The scattering length of the potential r(2 − r)²e^(−r) in the s wave, bounded by its Born series

In the continuum in three dimensions, H = −∇² + g v(r) (ħ = 1, mass ½), with v(r) = r(2 − r)²e^(−r). At zero energy and ℓ = 0 the radial function R approaches 1 − a/r. How tightly do N Born terms confine a at g = −0.093 and g = 0.5, and what changes with v multiplied by e^(−r)?

Bounds are rounded outwards (lower ones down, upper ones up), as is the limit on the eigenvalues x, but coefficients in formulas go to the nearest. Percentages, except shares of μ, come from the printed numbers.

Expand r R = Σ(−g)ⁿfₙ from the free solution f₀ = r. Later orders are bounded and solve −fₙ₊₁″ = v fₙ with fₙ₊₁(0) = 0. Then a = m₀g − m₁g² + m₂g³ − …, with mₙ = fₙ₊₁(∞).

v f₀ = (4r² − 4r³ + r⁴)e^(−r)
f₁ = 48 − (48 + 40r + 16r² + 4r³ + r⁴)e^(−r)
m₀ = 48
v f₁ = (192r − 192r² + 48r³)e^(−r) − (192r − 32r² − 48r³ − 8r⁴ + 4r⁵ + r⁷)e^(−2r)
f₂ = 1191/4 − (384 + 288r + 96r² + 48r³)e^(−r) + (345/4 + 2069r/16 + 689r²/8 + 485r³/8 + 117r⁴/4 + 71r⁵/8 + 7r⁶/4 + r⁷/4)e^(−2r)
m₁ = 1191/4 = 297.75
m₂ = 12489614/6561, m₃ ≈ 12199.31, m₄ ≈ 78196.51, m₅ ≈ 501243.7

These are moments of a positive measure μ on the eigenvalues x of the Birman–Schwinger kernel K = √v (−∇²)⁻¹ √v, and a = ∫ g dμ/(1 + gx). Here Tr K = 8, which exceeds each x, so 0 < x < 1/0.125. For g > −0.125, Jensen's inequality for dμ shows that 48g/(1 + 397g/64) is below a for repulsion and above it for attraction. For x dμ it gives a ≤ 48g − (1191g²/4)/(1 + 6.39333g). For (1 − 0.125x)dμ, whose mean is (m₁ − 0.125m₂)/(m₀ − 0.125m₁) ≈ 5.54650, it gives a ≥ 35.1539g/(1 + 5.54650g) + 12.8461g/(1 + 8g). With m₀m₂ − m₁² = 95123237/34992, m₀m₃ − m₁m₂ ≈ 18766 and m₁m₃ − m₂² ≈ 8596.6, the two-point Gauss rule sharpens the first formula to (48g + 33.6002g²)/(1 + 6.90313g + 3.16234g²). Decimals are shown rounded, while these formulas, the Born sums and the bounds use unrounded ones. The tables use such rules for N moments, fixing nodes at the ends of the range as needed (Radau, Lobatto), and gaps are relative to a as found by direct integration.

At g = −0.093 the sector has no bound state, since 0.093 < 0.125:
N | Born sum | lower | upper | gap
1 | −4.464 | −17.5 | −4.4 | 121%
2 | −7.039 | −14.6 | −10.55 | 37%
3 | −8.570 | −11.42 | −10.816 | 5.6%
4 | −9.483 | −10.867 | −10.82985 | 0.34%
5 | −10.03 | −10.83040 | −10.8299915 | 0.0038%
Direct integration (uncertified) gives −10.8299939, so the four-term sum misses by 12% and the Gauss rule by 0.0013%.

At g = 0.5 the series diverges, its radius being below m₀/m₁ ≈ 0.1612:
N | Born sum | lower | upper | gap
1 | 24.00 | 4.80 | 24.0 | 310%
2 | −50.44 | 5.85 | 9.12 | 53%
3 | 187.5 | 5.94 | 6.263 | 5.2%
4 | −574.9 | 6.1806 | 6.243 | 1.0%
5 | 1869 | 6.1813 | 6.18394 | 0.043%
6 | −5963 | 6.1836905 | 6.18389 | 0.0032%
Direct integration (uncertified) gives 6.1836974, so the upper bound has 95% of the slack at N = 4.

With v multiplied by e^(−r):
v f₀ = (4r² − 4r³ + r⁴)e^(−2r)
f₁ = 3/8 − (3/8 + r/2 + r²/4 + r⁴/4)e^(−2r)
m₀ = 3/8 = 0.375
v f₁ = (3r/2 − 3r²/2 + 3r³/8)e^(−2r) − (3r/2 + r²/2 − 5r³/8 − r⁴/2 + 5r⁵/4 − r⁶ + r⁷/4)e^(−4r)
f₂ = 393/8192 − (3/32 + 3r/64 − 3r²/32 + 3r³/32)e^(−2r) + (375/8192 + 1445r/16384 − 55r²/4096 − 43r³/2048 + 9r⁴/512 + 7r⁵/512 − r⁶/128 + r⁷/64)e^(−4r)
m₁ = 393/8192 ≈ 0.04797363
m₂ = 3191591/429981696, m₃ ≈ 0.001204298
Now Tr K = 1/4 = 0.25 and Tr K² = 237/8192 ≈ 0.028931, so 0 < x < 1/5.8. For g > −5.8, 0.137254g/(1 + 0.0508763g) + 0.237746g/(1 + 5g/29) ≤ a ≤ 3g/8 − (393g²/8192)/(1 + 0.154723g). At g = −0.093 that is −0.0352959884 ≤ a ≤ −0.0352959815, around the integrated −0.03529598587, a gap of 0.000020% instead of 5.6%. The Gauss rule (3g/8 + 0.0263409g²)/(1 + 0.198172g + 0.00555844g²) gives a ≤ −0.03529598586. Numerically, the largest x is 1/6.074 instead of 1/0.1560, and its share of μ 72% instead of 96%.